Weighted clusters for the SU(4) Heisenberg model on a modulated body-centred cubic lattice, J = (0.5, 1)

SU(4) spins, each with four colours, sit on an infinite body-centred cubic lattice with a periodic pattern of couplings. Its 3D cell has one site (A), and A(0,0,1) is A shifted by (0,0,1) cells. Each cell's four bonds form two symmetry classes:
class 1, J₁ = 0.5: A–A(0,0,1) (making chains)
class 2, J₂ = 1: A–A(1,0,0), A–A(0,1,0), A–A(1,1,1) (making a connected net)
H = Σ J Pᵢⱼ counts each bond once. Pᵢⱼ swaps two sites' colours. Bound the ground-state energy per site, e.

Bounds are rounded outwards (lower ones down, upper ones up), and a tiny safety margin can shift even round values. Gaps and percentages come from the printed numbers.

Let p₁, p₂ be the means of ⟨P⟩ over each class. Then e = 0.5 p₁ + 3p₂. The contents of Young diagrams with at most four rows show 6p₂ ≥ −3 on a six-arm star (A, A(1,0,0), A(−1,0,0), A(0,1,0), A(0,−1,0), A(1,1,1), A(−1,−1,−1)) and 2p₁ + 6p₂ ≥ −3 on an eight-arm star. Multiplying by 0.25 and 0.25 and summing gives e ≥ −1.5000.

Any state bounds e from above. These repeat a unit along the given cell vectors, perhaps with commuting or disjoint gates on top, so that interval arithmetic can evaluate them on the infinite lattice.
optimized unit | repeated by | e ≤
two unentangled spins | (1,1,0) (1,0,1) (0,1,1) | 10⁻⁶
one 8-site cluster | (2,0,0) (1,2,0) (1,1,2) | −0.5523
one 8-site cluster joined by four 2-site gates | (2,0,0) (1,2,0) (1,1,2) | −0.6054

For Anderson's cluster bound, spread one cell's total couplings, 0.5 for p₁ and 3 for p₂, over the matching terms in a cluster, to make an operator W. Averaged over its symmetry copies, ⟨W⟩ = e in the ground state, so e ≥ λ for its lowest eigenvalue λ. The weights can be tuned, and other terms added with weights that cancel over equivalent places, since neither changes that average. These are five of 36 clusters tried with tuned weights, each the best trade-off of bound and simplicity in its size range, except IV, picked as a weaker contrast:
I, a class-2 square with one of its 22 neighbours: A, A(1,0,0), A(1,1,0), A(0,1,0), A(0,0,−1)
II, a square with three of its 22 neighbours: A, A(1,0,0), A(1,0,1), A(0,0,1), A(−1,0,0), A(0,−1,0), A(1,1,1)
III, A with seven of its eight neighbours: A, A(0,0,−1), A(−1,0,0), A(0,−1,0), A(1,1,1), A(1,0,0), A(0,1,0), A(−1,−1,−1)
IV, a class-1 bond with six of its 14 neighbours: A, A(0,0,1), A(−1,0,0), A(0,−1,0), A(−1,−1,0), A(1,0,1), A(0,1,1), A(1,1,1)
V, A with its eight neighbours: A, A(0,0,1), A(0,0,−1), A(1,0,0), A(−1,0,0), A(0,1,0), A(0,−1,0), A(1,1,1), A(−1,−1,−1)

The table has certified lower bounds on e, with the number of free weights in brackets. The gap is from a row's best bound to the best trial state's energy, relative to 1.4804, that state's depth below the infinite-temperature energy 0.875.
cluster | sites | bonds by class | equal weights | tuned weights | added pair terms | added three-site terms | gap | seconds
I | 5 | 1+5 | −2.3757 | −2.3334 (2) | −2.1471 (3) | −2.1471 (6) | 104% | 0.2
II | 7 | 2+7 | −2.0667 | −1.9697 (5) | −1.9430 (9) | −1.9055 (21) | 88% | 0.8
III | 8 | 1+6 | −1.5001 | −1.5001 (1) | −1.5001 (3) | −1.5001 (8) | 60% | 0.6
IV | 8 | 1+12 | −2.0001 | −2.0001 (1) | none free | −2.0001 (2) | 94% | 0.4
V | 9 | 2+6 | −1.4664 | none free | −1.4664 (1) | not run | 58% | 0.4
The 7 sites of II beat the 8 of IV by 0.0946.

Number the sites of V from 1 to 9. Equal weights put 0.25 for p₁ on 1–2, 1–3; 0.5 for p₂ on 1–4, 1–5, 1–6, 1–7, 1–8, 1–9. For the Young diagrams [6,1,1,1], [5,2,1,1], [4,2,2,1], [4,3,1,1], [3,3,2,1], W's lowest levels are −1.4664, −1.4611, −1.4538, −1.4473, −1.4430, and no other sector goes below the least of them. Interval Cholesky factorization proves W ≥ −1.4664, so e ≥ −1.4664.

So −1.4664 ≤ e ≤ −0.6054, which is 0.6054 to 1.4664 below the unentangled state's 0.
uncertified mean | optimum of cluster V | best trial state | difference × coefficient in e
p₁ | −0.0046 | 0.1766 | 0.0906
p₂ | −0.4880 | −0.2312 | 0.7704
The last column adds up to 0.8610, which is cluster V's gap.

Retuning cluster III, without added terms, at other values of J₁ gives these bounds, beside its uncertified means:
J₁ | e ≥ | p₁ | p₂
−0.1 | −1.6001 | 1.00 | −0.50
0.1 | −1.4886 | 0.09 | −0.50
0.3 | −1.4828 | −0.03 | −0.49
0.7 | −1.7001 | −1.00 | −0.33
0.9 | −1.9001 | −1.00 | −0.33
1.3 | −2.3001 | −1.00 | −0.33